Exact dimer ground states of a spin-(½, ½, 1, 1) chain with two dimers per cell

Each cell n ∈ ℤ has spins aₙ, bₙ, cₙ and dₙ of lengths ½, ½, 1 and 1 (ħ = 1), in that order. With Tₙ = aₙ + bₙ and Uₙ = cₙ + dₙ,

H = D + λV, D = Σₙ [0.5 Tₙ² + 0.5 Uₙ²], V = Σₙ [dₙ·Tₙ₊₁ + 2 dₙ·Tₙ + 2 cₙ₊₁·Uₙ].

Singlets on these dimers have energy 0. Bracket the range −λ₋ ≤ λ ≤ λ₊ in which no state is lower.

Bounds are rounded outwards (lower ones down, upper ones up), but values after ≈ are rounded to the nearest. Percentages come from the printed bounds.

If C is a spin, or a sum of spins, outside a dimer of total spin T, and has length at most ℓ, then −r T²/2 ≤ C·T ≤ ℓ T²/2, with r = 1 for ℓ = ½ and ℓ + 1 otherwise, the triplet being the worst case. H ≥ 0 as long as each dimer's term in D pays for its terms in λV.

For λ > 0, the terms of V, grouped by dimer, obey (dₙ₋₁ + dₙ)·Tₙ + dₙ·Tₙ ≥ −(3 + 2) Tₙ²/2 and 2 cₙ₊₁·Uₙ ≥ −4 Uₙ²/2, so λ₊ ≥ 1/5. H is also the sum of the translates of

0.5 T₂² + 0.375 U₁² + 0.125 U₂² + λ[d₁·T₂ + 2 d₂·T₂ + 2 c₂·U₁],

which on c₁…d₂ first turns negative at |λ| = 0.2488 for total spin 0, 0.2751 for 1, 0.4299 for 2 and 0.8786 for 3 (and no sooner for any other), so λ₊ ≥ 0.248.

Any state with ⟨λV⟩ < 0 wins once |λ| > ⟨D⟩/|⟨V⟩|. Trial states that gained little or nothing are left out. As a product state that repeats every two cells, couple a₁ with b₁ to a singlet, so that ⟨a₁·b₁⟩ = −3/4; couple c₁ + a₂ (spin 3/2) with d₁ to total spin ½, pointing up, so that ⟨c₁·d₁⟩ = −5/3, ⟨d₁·a₂⟩ = −5/6, ⟨cᶻ₁⟩ = 5/9, ⟨aᶻ₂⟩ = 5/18 and ⟨dᶻ₁⟩ = −1/3; couple b₂ + c₂ (spin 3/2) with d₂ to total spin ½, pointing down, so that ⟨b₂·d₂⟩ = −5/6, ⟨c₂·d₂⟩ = −5/3, ⟨bᶻ₂⟩ = −5/18, ⟨cᶻ₂⟩ = −5/9 and ⟨dᶻ₂⟩ = 1/3. Per cell this has ⟨D⟩ = 217/324 and ⟨V⟩ = −110/81, so λ₊ ≤ 217/440 ≈ 0.4932. The best state of a finite run, with singlets elsewhere, gives λ₊ ≤ 0.3583 on c₁…d₂ (total spin 0). Matrix-product states of bond dimension χ give λ₊ ≤ 1.2565/3.8004 ≤ 0.3307 (χ = 8), 1.1435/3.5488 ≤ 0.3223 (χ = 16) and 1.1561/3.5988 ≤ 0.3213 (χ = 32). The shares printed above for c₁…d₂ are rounded, so its optimized bound below is higher. Sharing each term among its copies in a cluster, equally or optimally, gives these lower bounds on λ₊:

best cluster tried of each length | equal shares | optimized | short of 0.3213 by | time
c₁…d₂ | 0.246 | 0.249 | 23% | 0.05 s
a₁…c₂ | 0.235 | 0.2499 | 22% | 0.05 s
a₁…d₂ | 0.228 | 0.275 | 14% | 0.2 s
c₁…c₃ | 0.204 | 0.296 | 7.9% | 2 s
b₁…c₃ | 0.204 | 0.296 | 7.9% | 7 s

So 0.296 ≤ λ₊ ≤ 0.3213. The lower bound comes from the row c₁…c₃, and the upper from the state with χ = 32, by separate certificates that are not printed.

For λ < 0, the terms of −V, grouped by dimer, obey −(dₙ₋₁ + dₙ)·Tₙ − dₙ·Tₙ ≥ −(2 + 1) Tₙ²/2 and −2 cₙ₊₁·Uₙ ≥ −2 Uₙ²/2, so λ₋ ≥ 1/3. H is also the sum of the translates of

0.5 T₂² + 0.375 U₁² + 0.125 U₂² + λ[d₁·T₂ + 2 d₂·T₂ + 2 c₂·U₁],

which on c₁…d₂ first turns negative at |λ| = 0.4299 for total spin 1, 0.4440 for 2, 0.4746 for 3 and 0.5153 for 4 (and no sooner for any other), so λ₋ ≥ 0.429.

As a product state that repeats every cell, point a₁, b₁, c₁, d₁ up. Per cell this has ⟨D⟩ = 4 and ⟨V⟩ = 7, so λ₋ ≤ 4/7 ≈ 0.5714. Finite runs give λ₋ ≤ 0.5277 on c₁…d₂ (total spin 1). Matrix-product states give λ₋ ≤ 1.5220/3.1733 ≤ 0.4797 (χ = 4), 1.4436/3.0658 ≤ 0.4709 (χ = 8), 1.4513/3.0920 ≤ 0.4694 (χ = 16) and 1.5080/3.2202 ≤ 0.4683 (χ = 32). Clusters give these lower bounds on λ₋:

best cluster tried of each length | equal shares | optimized | short of 0.4683 by | time
c₁…d₂ | 0.346 | 0.429 | 8.4% | 0.07 s
b₁…d₂ | 0.346 | 0.429 | 8.4% | 0.1 s
a₁…d₂ | 0.346 | 0.443 | 5.4% | 0.2 s
a₁…a₃ | 0.346 | 0.443 | 5.4% | 0.6 s
a₁…b₃ | 0.346 | 0.443 | 5.4% | 3 s

So 0.443 ≤ λ₋ ≤ 0.4683. The lower bound comes from the row a₁…d₂, and the upper from the state with χ = 32, by separate certificates that are not printed.